Glauber dynamics of a lattice gas on the pyrochlore lattice

Every site of the pyrochlore lattice (each site has 6 neighbours) has a particle (●) or none (○). A configuration's weight has a factor 1/3 per bond with both ends occupied and 1/2 per particle. At rate 1 each site is redrawn given the rest. Bound the generator's least nonzero decay rate Δ, for all large periodic systems whose sides are multiples of 6 cells.

All bounds and ranges are rounded outwards (lower limits down, upper ones up). The percentage width comes from the printed bounds.

Dobrushin's bound. A one-site difference between two coupled copies heals at rate 1. It spreads to a neighbour no faster than its influence, the total variation by which it changes that neighbour's law. So Δ ≥ 1 − Σ influence. Throughout, outside neighbours are treated as independent, even if shared or adjacent, which only adds cases. A site's law, as one neighbour (the partner) changes, with one row for each value of its odds:
other neighbours | odds ●:○ without the partner | P(●) if the partner is ●, ○ | influence (decimals rounded up)
●●●●● | 1:486 | 1/1459, 1/487 | 0.0014
●●●●○ | 1:162 | 1/487, 1/163 | 324/79381
●●●○○ | 1:54 | 1/163, 1/55 | 108/8965
●●○○○ | 1:18 | 1/55, 1/19 | 36/1045
●○○○○ | 1:6 | 1/19, 1/7 | 12/133
○○○○○ | 1:2 | 1/7, 1/3 | 4/21
Here 1 − (6·4/21) is −1/7, so it fails.

Pairs. Minus the generator is a sum H of projectors hₓ = 1 − (conditional average over site x), which commute unless adjacent, so H² ≥ H + Σ{h,h′} over bonds. Also {h,h′} ≥ −c(h + h′), with c the two sites' maximal correlation given the rest. The largest distinct values:
their odds without each other | joint weights | c²
1:2, 1:2 | [[1,6], [6,12]] | 24²/(7·18·7·18) = 16/441
So the largest c equals the largest influence, and this gains nothing on Dobrushin.

The coefficient of h may depend on the other sites, which h leaves alone. An exact check shows {h,h′} + ah + a′h′ ≥ 0 with these a, listed by the site's odds without its partner, for partner ●, ○:
1:486 → −0.111, 0.446; 1:162 → 0.067, 0.005; 1:54 → 0.203, 0.011; 1:18 → 0.262, 0.031; 1:6 → 0.348, 0.075; 1:2 → 0.445, 0.137
Over its bonds, a site's a add up to −6·0.111 = −0.666 amid ●●●●●●; 0.446 + 5·0.067 = 0.781 amid ●●●●●○; 2·0.005 + 4·0.203 = 0.822 amid ●●●●○○; 3·0.011 + 3·0.262 = 0.819 amid ●●●○○○; 4·0.031 + 2·0.348 = 0.82 amid ●●○○○○; 5·0.075 + 0.445 = 0.82 amid ●○○○○○; 6·0.137 = 0.822 amid ○○○○○○. The largest possible sum is 0.822, so Δ ≥ 0.178.

Clusters. A semidefinite program shares the products in H² among the bonds and the connected sets of k sites, so that each set's Σb{h,h′} + Σah is ≥ 0 for every boundary. Then Δ ≥ 1 − Σa, summed over the sets that contain a site.
k | shapes | boundary cases | Δ ≥ (each a constant) | Δ ≥ (each a depends on the neighbours) | unknowns in the latter | seconds
2 | 1 | 21 | fails (≈ −0.14) | 0.183 | 12 | 0.04
3 | 2 | 161 | 0.429 | 0.515 | 57 | 0.3
4 | 3 | 881 | 0.621 | 0.654 | 125 | 11
Without the positive products of non-neighbours, k = 4 gives 0.654.

Upper bound. Δ ≤ ⟨H²⟩/⟨H⟩ for any test function. Take Σεₓuₓ, with u = 1, 0 on ●, ○ and ε having phases in multiples of π/3 whose differences have mean cosine −1/3 (averaging over the pattern's symmetric images gives every such bond that mean). With dₓ = hₓuₓ, the ratio is 1 + 2Σ_bonds Re(ε*ε′)⟨dd′⟩/Σ_sites |ε|²⟨d²⟩. Each average lies between its extremes over all boundary conditions of a surrounding patch:
patch | ⟨d²⟩ | ⟨dd′⟩ | Δ ≤
10 sites (0.01 s) | 0.105 to 0.199 | 0.0114 to 0.0349 | 0.886
14 sites (0.02 s) | 0.105 to 0.185 | 0.0115 to 0.031 | 0.876
20 sites (0.4 s) | 0.106 to 0.159 | 0.0116 to 0.0257 | 0.855
Per cell, the last is 1 + (−8·0.0116)/(4·0.159). So 0.654 ≤ Δ ≤ 0.855, a width of 24% of the upper bound.